Barta bounds for the even (2,1) level of charges 1 and 1 in a plane at R = 12

An electron in ℝ² has H = −½Δ − 1/r_A − 1/r_B in atomic units, with A and B fixed 12 apart. With ξ = (r_A+r_B)/12 and η = (r_B−r_A)/12, the even (2,1) state is f(ξ)g(η), where f has 2 nodes and g has one node. We enclose its energy E without any integral.

Bounds are rounded outwards (lower ones down, upper ones up). Gaps come from the printed bounds.

For E = −(1/72)p², 2r_Ar_B(H−E) acts on fg as the sum of
X = −(ξ²−1)∂² − ξ∂ + p²(ξ²−1) − 24ξ and Y = −(1−η²)∂² + η∂ + p²(1−η²).
X's third eigenvalue α and Y's second β grow with p and cancel at this level, so α + β ≥ 0 at some p proves E ≥ −(1/72)p². Barta's inequality, applied between the nodes, keeps them within the ranges of Xf/f and Yg/g for trial functions with the right numbers of nodes. These ratios have poles unless Xf and Yg vanish at the nodes.

From below, take p = 3.1005, t = (ξ−1)/(ξ+1) in [0,1), and f = (ξ+1)^(3.3704) e^(−3.1005ξ)h(t). Then Xf/f has the term (6.201×3.8704 − 24)ξ ≥ 0.0003504, and the rest is −22.5851 − 9.6744t − [t(1−t)²h″ + (0.5 − 7.6612t − 5.2408t²)h′]/h. Put h = (t−0.02841)(t−0.21851)exp(∫v dt) with v ≈ 0.0752 + 0.0037t, which makes Xf vanish at 0.02841 and 0.21851. That makes the rest
−2.7350 − 0.0754t + 0.1681t² − 0.0036t³ − 0.0005t⁴ − (1×10⁻⁵)t⁵,
whose turning and end values are −2.7350 at t = 0, −2.7435 at 0.23 and −2.6464 at 1. Adding the ξ term's 0.0003504, α ≥ −2.744.
Put g = ηexp(∫v dη) with v = 1.8089η. Then Yg/g = 9.6131 − 9.6131η² − (1−η²)(1.8089 + 3.2721η²) + η(1.8089η) − (2.6178 − 3.6178η²), the last bracket coming from differentiating the factor η. That is
5.1864 − 5.6496η² + 3.2721η⁴,
whose turning and end values are 5.1864 at η = 0, 2.7478 at ±0.93 and 2.8089 at ±1. So β ≥ 2.747, α + β ≥ 0.003, and E ≥ −(1/72)(3.1005)² ≥ −0.13352. Here and below, coefficients are shown rounded, but each step and value uses the exact ones.

From above, take p = 3.03, and f = (ξ+1)^(3.46) e^(−3.03ξ)h(t). Then Xf/f has the term (6.06×3.96 − 24)ξ ≤ −0.0024, and the rest is −22.698 − 10.242t − [t(1−t)²h″ + (0.5 − 7.2t − 5.42t²)h′]/h. Put h = (t−0.03)(t−0.226)exp(∫v dt) with v ≈ 0.169 − 0.381t, which makes Xf vanish at 0.03 and 0.226. That makes the rest
−3.903 + 2.802t − 5.938t² − 0.592t³ + 0.420t⁴ − 0.145t⁵,
whose turning and end values are −3.903 at t = 0, −3.579 at 0.23 and −7.356 at 1. Adding the ξ term's −0.0024, α ≤ −3.58.
Put g = ηexp(∫v dη) with v = 2.3η. Then Yg/g = 9.181 − 9.181η² − (1−η²)(2.3 + 5.29η²) + η(2.3η) − (3.6 − 4.6η²)
= 3.281 − 5.271η² + 5.29η⁴,
whose turning and end values are 3.281 at η = 0, 1.968 at ±0.71 and 3.300 at ±1. So β ≤ 3.30, α + β ≤ −0.28, and E ≤ −(1/72)(3.03)² ≤ −0.1275.

At p = 3.1005, α's floor −2.744 becomes −14.77 with the node 0.02841 at 0.01841, −166.60 with the node 0.02841 at 0.03841, −55.93 with the node 0.21851 at 0.20851 and −4.78 with the node 0.21851 at 0.22851. At p = 3.1005, β's floor 2.747 becomes 1.00 without the coefficient 1.8089. Without (ξ+1)^(3.3704), Xf/f would fall like −20.8995ξ and give no bound.

Tuning p, the nodes and the polynomials in the two exponents, of the listed degrees in t and η, gives these bounds on E. It starts from a fit to the finite-difference results below. The slack is how far the floors lie under α and β at the true p.
degrees | lower | upper | gap/(−E) | slack under α, β | time
2, 0 | −0.145 | −0.103 | 32% | 0.0002, 2 | 0.1 s
2, 2 | −0.1335 | −0.1299 | 2.7% | 0.0002, 0.1 | 0.1 s
3, 4 | −0.13289 | −0.13253 | 0.27% | <10⁻⁶, 0.01 | 0.1 s
3, 6 | −0.132818 | −0.132773 | 0.034% | <10⁻⁶, 0.002 | 0.1 s
4, 8 | −0.1328065 | −0.1328003 | 0.0047% | <10⁻⁶, 0.0004 | 0.1 s
5, 12 | −0.13280440 | −0.13280425 | 0.00011% | <10⁻⁶, 1×10⁻⁵ | 0.2 s

Finite differences, uncertified, give E ≈ −0.132804 and α = −β ≈ −2.857, with f vanishing at t ≈ 0.029 and 0.219.